The vorticity at which a superconducting disc nucleates in a non-uniform field

The linearized Ginzburg–Landau operator H = (−i∇ − A)² − 16r² acts on the continuum disc r < 1, with ∂ψ/∂r = 0 at r = 1. The field is B = 2 + 12r², so A_φ = r + 3r³. Which angular factor e^(imφ) has the lowest level E, and what is E?

Bounds are rounded outwards (lower ones down, upper ones up). Gaps come from the printed numbers.

The enclosed flux is Φ = r² + 3r⁴ quanta, and sector m has the potential (m − Φ)²/r² − 16r². Since 0 ≤ Φ ≤ 4, any m < 0 or m > 4 has a higher potential everywhere than the nearer of those two, and can't be lowest. Put x = r² and write the radial function as r^|m| f(x). For f > 0 obeying the boundary conditions, a sector's lowest level lies within the range of Hf/f (Barta). When its numerator and denominator are expanded in x^j(1 − x)^(n − j), with n the larger degree, Hf/f is a weighted mean of the ratios of their coefficients. Numerical solutions suggest separating the sectors at −6.1.

m = 2: Hf = −4x f″ − 12f′ − (4 + 27x − 6x² − 9x³)f, with f′(1) = −f(1).
  f = 10 + 2x − 9x² + x³ + 3x⁴ − x⁵, f′ = 2 − 18x + 3x² + 12x³ − 5x⁴,
  Hf/f = (−64 + 10x − 18x² + 53x³ + 65x⁴ − 152x⁵ + 54x⁶ + 21x⁷ − 9x⁸)/(10 + 2x − 9x² + x³ + 3x⁴ − x⁵).
The ratios are −64/10 ≈ −6.400, −502/82 ≈ −6.122, −1740/285 ≈ −6.105, −3429/549 ≈ −6.246, −4070/643 ≈ −6.330, −2956/471 ≈ −6.276, −1334/212 ≈ −6.292, −352/54 ≈ −6.519, −40/6 ≈ −6.667, all below −6.1.

m = 0: Hf = −4x f″ − 4f′ − (15x − 6x² − 9x³)f, with f′(1) = 0.
  f = 2 + 3x − 3x² + x³, f′ = 3 − 6x + 3x²,
  Hf/f = (−12 + 18x − 69x² + 81x³ − 6x⁴ − 21x⁵ + 9x⁶)/(2 + 3x − 3x² + x³).
The ratios are −12/2 ≈ −6.00, −54/15 ≈ −3.60, −159/42 ≈ −3.79, −255/59 ≈ −4.32, −177/45 ≈ −3.93, −48/18 ≈ −2.67, 0/3 ≈ 0.00, all above −6.1.

m = 1: Hf = −4x f″ − 8f′ − (2 + 21x − 6x² − 9x³)f, with f′(1) = −½f(1).
  f = 19 + 9x − 16x² + 5x⁴ − x⁵, f′ = 9 − 32x + 20x³ − 5x⁴,
  Hf/f = (−110 − 33x − 43x² + 161x³ + 95x⁴ − 247x⁵ + 51x⁶ + 39x⁷ − 9x⁸)/(19 + 9x − 16x² + 5x⁴ − x⁵).
The ratios are −110/19 ≈ −5.7895, −913/161 ≈ −5.6708, −3354/579 ≈ −5.7927, −6950/1157 ≈ −6.0069, −8600/1410 ≈ −6.0993, −6432/1078 ≈ −5.9666, −2928/508 ≈ −5.7638, −784/136 ≈ −5.7647, −96/16 ≈ −6.0000, all above −6.1.

m = 3: Hf = −4x f″ − 16f′ − (6 + 33x − 6x² − 9x³)f, with f′(1) = −(3/2)f(1).
  f = 9 − 9x² + 4x³, f′ = −18x + 12x²,
  Hf/f = (−54 + 63x − 180x² + 354x³ − 186x⁴ − 57x⁵ + 36x⁶)/(9 − 9x² + 4x³).
The ratios are −54/9 ≈ −6.00, −261/54 ≈ −4.83, −675/126 ≈ −5.36, −816/148 ≈ −5.51, −384/93 ≈ −4.13, −96/30 ≈ −3.20, −24/4 ≈ −6.00, all above −6.1.

m = 4: Hf = −4x f″ − 20f′ − (8 + 39x − 6x² − 9x³)f, with f′(1) = −2f(1).
  f = 4 − 4x + x², f′ = −4 + 2x,
  Hf/f = (48 − 172x + 172x² − 27x³ − 30x⁴ + 9x⁵)/(4 − 4x + x²).
The ratios are 48/4 ≈ 12.00, 68/16 ≈ 4.25, −36/25 ≈ −1.44, −63/19 ≈ −3.32, −16/7 ≈ −2.29, 0/1 ≈ 0.00, all above −6.1.

So the ground state has m = 2. Polynomials fitted to flatten Hf/f about the numerical energies, checked exactly, for it and for m = 1, which lies about 0.488 higher:
degree | E ≥ | E ≤ | m = 1 level ≥ | ≤ | E's gap/splitting | seconds
3 | −6.59 | −6.18 | −6.24 | −5.55 | 0.84 | 0.009
4 | −6.55 | −6.22 | −6.01 | −5.78 | 0.68 | 0.02
6 | −6.3891 | −6.3810 | −5.9007 | −5.8930 | 0.017 | 0.02
8 | −6.38513 | −6.38502 | −5.896967 | −5.896871 | 2.3e-4 | 0.03
11 | −6.38507542 | −6.38507523 | −5.89691872 | −5.89691859 | 3.9e-7 | 0.06

The candidate sectors' lowest levels are about −3.303 (m = 0), −5.897 (m = 1), −6.385 (m = 2), −4.764 (m = 3) and −1.025 (m = 4). The commutator bound H ≥ B − 16r² would claim −2, which is false here: it omits a boundary term.

The lowest sector as B is scaled:
factor | m | lower | upper
0.3 | 0 | −8.5355 | −8.5354
0.55 | 1 | −8.0326 | −8.0325
0.85 | 1 | −6.8805 | −6.8804
1 | 2 | −6.3851 | −6.3850
1.1 | 2 | −6.0304 | −6.0303